Ground state of a quantum graph with two independent loops and seven Dirichlet ends

The wires are FO of length 2; BD, BE, DG, GJ, HK, JO, KO of length 3; AB, AK, BC, CJ, DF, GH, GI, AO, CO, FO, HO of length 6. On each, the Hamiltonian is −d²/dx². At an end marked O, ψ = 0. At the vertices A to K, ψ is continuous and its outgoing slopes add up to zero. Bound the lowest level λ₁.

Bounds are rounded outwards (lower ones down, upper ones up), and the tabulated energies are rounded up. Gaps come from the printed bounds.

The total length is 89, and cutting BE or GI would isolate a part from O, so rearrangement onto an interval with one free end gives λ₁ ≥ π²/31684 ≥ 0.000311.

The torsion function w solves −w″ = 1. Its vertex values, named after the vertices, obey Σ(own − neighbour's)/ℓ = Σℓ/2, summed over a vertex's wires, of lengths ℓ:

3A − B − K = 54
−A + 6B − C − 2D − 2E = 54
−B + 3C − J = 54
−2B + 5D − F − 2G = 36
−2B + 2E = 9
−D + 5F = 42
−2D + 6G − H − I − 2J = 54
−G + 4H − 2K = 45
−G + I = 18
−C − 2G + 5J = 36
−A − 2H + 5K = 36

So (A, B, C, D, E, F, G, H, I, J, K) = (37718, 53600, 39996, 48057, 56498, 15021, 47440, 31494, 59032, 31612, 24778)/644.

wire | ℓ | w, with x from the first end | maximum | ∫w | ∫w²
AB | 6 | 18859/322 + 4579x/644 − x²/2 | 83.23 at B | 443.4 | 33081.3
AK | 6 | 18859/322 − 337x/966 − x²/2 | 58.57 at A | 7110/23 | 16139.6
BC | 6 | 13400/161 − 503x/966 − x²/2 | 83.23 at B | 454.0 | 34587.5
BD | 3 | 13400/161 − 115x/84 − x²/2 | 83.23 at B | 239.0 | 19063.8
BE | 3 | 13400/161 + 3x − x²/2 | 87.73 at E | 258.7 | 22312.1
CJ | 6 | 9999/161 + 401x/483 − x²/2 | 62.45 at x = 401/483 | 351.6 | 20696.7
DF | 6 | 48057/644 − 1787x/322 − x²/2 | 74.62 at D | 311.8 | 17534.1
DG | 3 | 48057/644 + 2281x/1932 − x²/2 | 75.32 at x = 2281/1932 | 224.7 | 16827.7
GH | 6 | 11860/161 − 311x/276 − x²/2 | 73.66 at G | 385.7 | 25112.1
GI | 6 | 11860/161 + 6x − x²/2 | 91.66 at I | 514.0 | 44203.3
GJ | 3 | 11860/161 − 2155x/322 − x²/2 | 73.66 at G | 186.4 | 11730.2
HK | 3 | 15747/322 − 83x/42 − x²/2 | 48.90 at H | 133.3 | 5952.1
AO | 6 | 18859/322 − 13063x/1932 − x²/2 | 58.57 at A | 193.7 | 7979.5
CO | 6 | 9999/161 − 2367x/322 − x²/2 | 62.11 at C | 204.3 | 8896.9
FO | 2 | 15021/644 − 13733x/1288 − x²/2 | 23.32 at F | 24.0 | 378.5
FO | 6 | 15021/644 − 1143x/1288 − x²/2 | 23.32 at F | 88.0 | 1572.7
HO | 6 | 15747/322 − 3317x/644 − x²/2 | 48.90 at H | 164.7 | 5728.2
JO | 3 | 1129/23 − 2051x/138 − x²/2 | 1129/23 at J | 75.9 | 2522.0
KO | 3 | 12389/322 − 5470x/483 − x²/2 | 38.48 at K | 60.0 | 1568.9

For a positive function, the least value of −w″/w is a lower bound (Barta), so λ₁ ≥ 1/max w ≥ 0.01090. As a trial state, w gives λ₁ ≤ ∫w/∫w² ≈ 4622/295887, at most 0.01563.

Grounding one more vertex (ψ = 0 there) gives a lowest level of at most λ₂. The new torsion function peaks at 81.25 for A, 63.24 for B, 1438/19 for C, 50.29 for D, 77.04 for E, 86.70 for F, 56.96 for G, 77.84 for H, 76.99 for I, 70.64 for J and 82.58 for K. With D grounded it has A = 16809/428, B = 7563/214, C = 16731/428, E = 4263/107, F = 42/5, G = 6909/214, H = 3591/107, I = 10761/214, J = 11955/428, K = 12189/428 and peaks at I, so Barta gives λ₂ ≥ 0.0198.

With more digits, the energy of w is 4622.278/295887.4 ≈ 0.0156217, and its variance is 89/295887.4 − 0.0156217² ≈ 5.675×10⁻⁵. Temple's bound is 0.0156217 − 5.675×10⁻⁵/(0.0198 − 0.0156217), so λ₁ ≥ 0.00203, no better than Barta's 0.01090. Each further step solves −v″ = w and replaces w by v. The table gives its energy and variance, and Temple's bound both with λ₂ ≥ 0.0198 and with λ₂ ≥ 0.0383, which an exact count of levels proves.

step | upper | variance | lower, with 0.0198 | with 0.0383 | smaller gap/upper | time so far
1 | 0.015622 | 5.675×10⁻⁵ | 0.00203 | 0.01311 | 16% | <1 ms
2 | 0.015221 | 9.1×10⁻⁷ | 0.015022 | 0.015181 | 0.26% | 3 ms
3 | 0.01520458 | 4.84×10⁻⁸ | 0.0151940 | 0.0152024 | 0.014% | 6 ms
4 | 0.01520344 | 3.97×10⁻⁹ | 0.01520257 | 0.01520326 | 0.0012% | 8 ms